A ferromagnet with one antiferromagnetic bond on a graph of six sites and ten bonds

For spins ½, Dᵢⱼ = 1/4 − Sᵢ·Sⱼ projects a pair on its singlet. Up to which K is the polarized state, of energy 0, a ground state?
  (a) H = 2D₁₂ + D₁₃ + 2D₂₄ + 2D₂₅ + 2D₃₄ + 2D₃₅ + 3D₃₆ + D₄₅ + 3D₄₆ − K·D₅₆
  (b) H = D₁₂ + 3D₂₄ + 3D₂₅ + 4D₃₄ + 4D₃₅ + 4D₃₆ + D₄₅ + 3D₄₆ + 3D₅₆ − K·D₁₃
  (c) H = D₁₂ + D₁₃ + D₂₄ + D₂₅ + D₃₄ + D₃₅ + D₄₅ + D₄₆ + D₅₆ − K·D₃₆
  (d) H = D₁₂ + D₁₃ + D₂₄ + D₂₅ + D₃₄ + 2D₃₅ + D₃₆ + D₄₅ + 2D₅₆ − K·D₄₆

Bounds are rounded outwards (lower ones down, upper ones up).

(a) By the octopus inequality of Caputo, Liggett and Richthammer, a star of positive couplings obeys Σᵢ JᵢDₖᵢ ≥ Σ JᵢJⱼDᵢⱼ/ΣJ, summed over the pairs of its ends, just as a star of conductances equals a mesh. Remove sites 1, 2, 3 and 4 in turn:
  2D₁₂ + D₁₃ ≥ (2/3)D₂₃
  (2/3)D₂₃ + 2D₂₄ + 2D₂₅ ≥ (2/7)D₃₄ + (2/7)D₃₅ + (6/7)D₄₅, making (16/7)D₃₄, (16/7)D₃₅ and (13/7)D₄₅
  (16/7)D₃₄ + (16/7)D₃₅ + 3D₃₆ ≥ (256/371)D₄₅ + (48/53)D₄₆ + (48/53)D₅₆, making (135/53)D₄₅ and (207/53)D₄₆
  (135/53)D₄₅ + (207/53)D₄₆ ≥ (3105/2014)D₅₆, making (93/38)D₅₆
So H ≥ (93/38 − K)D₅₆, whatever the number of flipped spins.

One flipped spin with amplitudes cᵢ has 2⟨ψ|Dᵢⱼ|ψ⟩ = (cᵢ − cⱼ)². Take the network's voltages, in reverse order: c₅ = 38, c₆ = 0,
  c₄ = (15c₅ + 23c₆)/38 = 15
  c₃ = (16c₄ + 16c₅ + 21c₆)/53 = 16
  c₂ = (3c₄ + 3c₅ + c₃)/7 = 25
  c₁ = (2c₂ + c₃)/3 = 22
Then 2⟨ψ|H|ψ⟩ = 2·3² + 6² + 2·10² + 2·13² + 2·1² + 2·22² + 3·16² + 23² + 3·15² − 38²K = 3534 − 1444K. The threshold is exactly K = 93/38 ≈ 2.4474.

Subtracting the mean of c leaves this unchanged, and makes the squared norm 3034 − 116²/6 = 2374/3. At K = 3, then, the ground-state energy is at least 93/38 − 3 = −21/38 ≥ −0.5527 and at most (3534 − 4332)/(2·(2374/3)) = −1197/2374 ≤ −0.5042. Numerically (uncertified) it is −0.512.

(b) Remove sites 2, 6, 4 and 5 in turn:
  D₁₂ + 3D₂₄ + 3D₂₅ ≥ (3/7)D₁₄ + (3/7)D₁₅ + (9/7)D₄₅, making (16/7)D₄₅
  4D₃₆ + 3D₄₆ + 3D₅₆ ≥ (6/5)D₃₄ + (6/5)D₃₅ + (9/10)D₄₅, making (26/5)D₃₄, (26/5)D₃₅ and (223/70)D₄₅
  (3/7)D₁₄ + (26/5)D₃₄ + (223/70)D₄₅ ≥ (156/617)D₁₃ + (669/4319)D₁₅ + (5798/3085)D₃₅, making (360/617)D₁₅ and (4368/617)D₃₅
  (360/617)D₁₅ + (4368/617)D₃₅ ≥ (65520/121549)D₁₃, making (156/197)D₁₃
So H ≥ (156/197 − K)D₁₃.

The voltages are c₁ = 197, c₃ = 0,
  c₅ = (182c₃ + 15c₁)/197 = 15
  c₄ = (364c₃ + 223c₅ + 30c₁)/617 = 15
  c₆ = (4c₃ + 3c₄ + 3c₅)/10 = 9
  c₂ = (c₁ + 3c₄ + 3c₅)/7 = 41
Then 2⟨ψ|H|ψ⟩ = 156² + 3·26² + 3·26² + 4·15² + 4·15² + 4·9² + 3·6² + 3·6² − 197²K = 30732 − 38809K. The threshold is exactly K = 156/197 ≈ 0.7919.

The squared norm becomes 41021 − 277²/6 = 169397/6. At K = 1, then, the ground-state energy is at least 156/197 − 1 = −41/197 ≥ −0.2082 and at most (30732 − 38809)/(2·(169397/6)) ≤ −0.1430. Numerically it is −0.144.

(c) Remove sites 1, 2, 4 and 5 in turn:
  D₁₂ + D₁₃ ≥ (1/2)D₂₃
  (1/2)D₂₃ + D₂₄ + D₂₅ ≥ (1/5)D₃₄ + (1/5)D₃₅ + (2/5)D₄₅, making (6/5)D₃₄, (6/5)D₃₅ and (7/5)D₄₅
  (6/5)D₃₄ + (7/5)D₄₅ + D₄₆ ≥ (7/15)D₃₅ + (1/3)D₃₆ + (7/18)D₅₆, making (5/3)D₃₅ and (25/18)D₅₆
  (5/3)D₃₅ + (25/18)D₅₆ ≥ (25/33)D₃₆, making (12/11)D₃₆
So H ≥ (12/11 − K)D₃₆.

The voltages are c₃ = 11, c₆ = 0,
  c₅ = (6c₃ + 5c₆)/11 = 6
  c₄ = (6c₃ + 7c₅ + 5c₆)/18 = 6
  c₂ = (2c₄ + 2c₅ + c₃)/5 = 7
  c₁ = (c₂ + c₃)/2 = 9
Then 2⟨ψ|H|ψ⟩ = 2² + 2² + 1² + 1² + 5² + 5² + 6² + 6² − 11²K = 132 − 121K. The threshold is exactly K = 12/11 ≈ 1.0909.

The squared norm becomes 323 − 39²/6 = 139/2. At K = 2, then, the ground-state energy is at least 12/11 − 2 = −10/11 ≥ −0.9091 and at most (132 − 242)/(2·(139/2)) = −110/139 ≤ −0.7913. Numerically it is −0.840.

(d) Remove sites 1, 2, 3 and 5 in turn:
  D₁₂ + D₁₃ ≥ (1/2)D₂₃
  (1/2)D₂₃ + D₂₄ + D₂₅ ≥ (1/5)D₃₄ + (1/5)D₃₅ + (2/5)D₄₅, making (6/5)D₃₄, (11/5)D₃₅ and (7/5)D₄₅
  (6/5)D₃₄ + (11/5)D₃₅ + D₃₆ ≥ (3/5)D₄₅ + (3/11)D₄₆ + (1/2)D₅₆, making 2D₄₅ and (5/2)D₅₆
  2D₄₅ + (5/2)D₅₆ ≥ (10/9)D₄₆, making (137/99)D₄₆
So H ≥ (137/99 − K)D₄₆.

The voltages are c₄ = 99, c₆ = 0,
  c₅ = (4c₄ + 5c₆)/9 = 44
  c₃ = (6c₄ + 11c₅ + 5c₆)/22 = 49
  c₂ = (2c₄ + 2c₅ + c₃)/5 = 67
  c₁ = (c₂ + c₃)/2 = 58
Then 2⟨ψ|H|ψ⟩ = 9² + 9² + 32² + 23² + 50² + 2·5² + 49² + 55² + 2·44² − 99²K = 13563 − 9801K. The threshold is exactly K = 137/99 ≈ 1.3838.

The squared norm becomes 21991 − 317²/6 = 31457/6. At K = 2, then, the ground-state energy is at least 137/99 − 2 = −61/99 ≥ −0.6162 and at most (13563 − 19602)/(2·(31457/6)) ≤ −0.5759. Numerically it is −0.587.